The saturation field of a spin-(1, ½) Heisenberg strip with two sites and five squares per cell

Each cell n ∈ ℤ has spins aₙ and bₙ of lengths 1 and ½ (ħ = 1), and

H = H₀ − h Sᶻ_total, with H₀ = Σₙ [aₙ·bₙ + aₙ·aₙ₊₁ + bₙ·bₙ₊₁ + bₙ·aₙ₊₂].

Bracket h_sat, the least h at which the polarized state is a ground state.

Upper bounds are rounded up, after adding a tiny safety margin.

The polarized state has ⟨H₀⟩ = 2 × 1/2 + 1 + 1/4 = 2.25 per cell. A magnon (one spin lowered by a step) of momentum k costs an eigenvalue of h + T, where the Hermitian matrix T has

T_aa = −3 + 2 cos k, T_bb = −3 + cos k, T_ab = 0.5√2 (1 + e^(−2ik)).

With u = cos k, det(h + T) = (h − 3)(h + 3u − 3). This is h(h − 3) at k = 0 and (h − 6)(h − 3) at k = π. Over all k, the largest root in h occurs at k = π. Below it a magnon lowers the energy, so h_sat ≥ h₁ = 6, where det(h + T) = 9(u + 1).

For each spin let ν = s − Sᶻ and β = S⁺/√(2s). Then, summing the quadratic form over sites, H = const + β†(h + T)β + V, with

V = Σₙ [ν(aₙ)ν(bₙ) + ν(aₙ)ν(aₙ₊₁) + ν(bₙ)ν(bₙ₊₁) + ν(bₙ)ν(aₙ₊₂) + (h − 3) ν(aₙ)(ν(aₙ) − 1)/2].

At h = 6, with |A|² = A†A, β†(h + T)β = Σₙ [(1/4) |a⁺ₙ + 2b⁺ₙ|² + (1/2) |a⁺ₙ + a⁺ₙ₊₁|² + (1/2) |b⁺ₙ + b⁺ₙ₊₁|² + (1/4) |2b⁺ₙ + a⁺ₙ₊₂|²]. Every part is nonnegative at h₁, so h_sat = h₁ exactly.

For comparison, H is the sum of the translates of

K = a₂·b₂ + a₂·a₃ + b₁·b₂ + b₁·a₃ − h[(1/2) (aᶻ₂ + aᶻ₃ + bᶻ₁ + bᶻ₂)],

whose polarized state lies below all its states with 1, 2, 3 and 4 magnons beyond h ≈ 6.00000, 5.000, 4.000 and 2.500 respectively (no larger number needs more than the highest of these), so h_sat ≤ 6.00001.

With coupling g on bₙ·aₙ₊₂, the cluster b₁…a₄ confirms each h₁ as h_sat to 0.00001:

g | h₁ | reached at
−1 | 4 | k = π
0.25 | (63 + √321)/16 ≈ 5.0573 | k = π
0.5 | (33 + √97)/8 ≈ 5.3561 | k = π
1.5 | (39 + √209)/8 ≈ 6.6821 | k = π
2 | (21 + √73)/4 ≈ 7.3860 | k = π
3 | 6 + 2√2 ≈ 8.8284 | k = π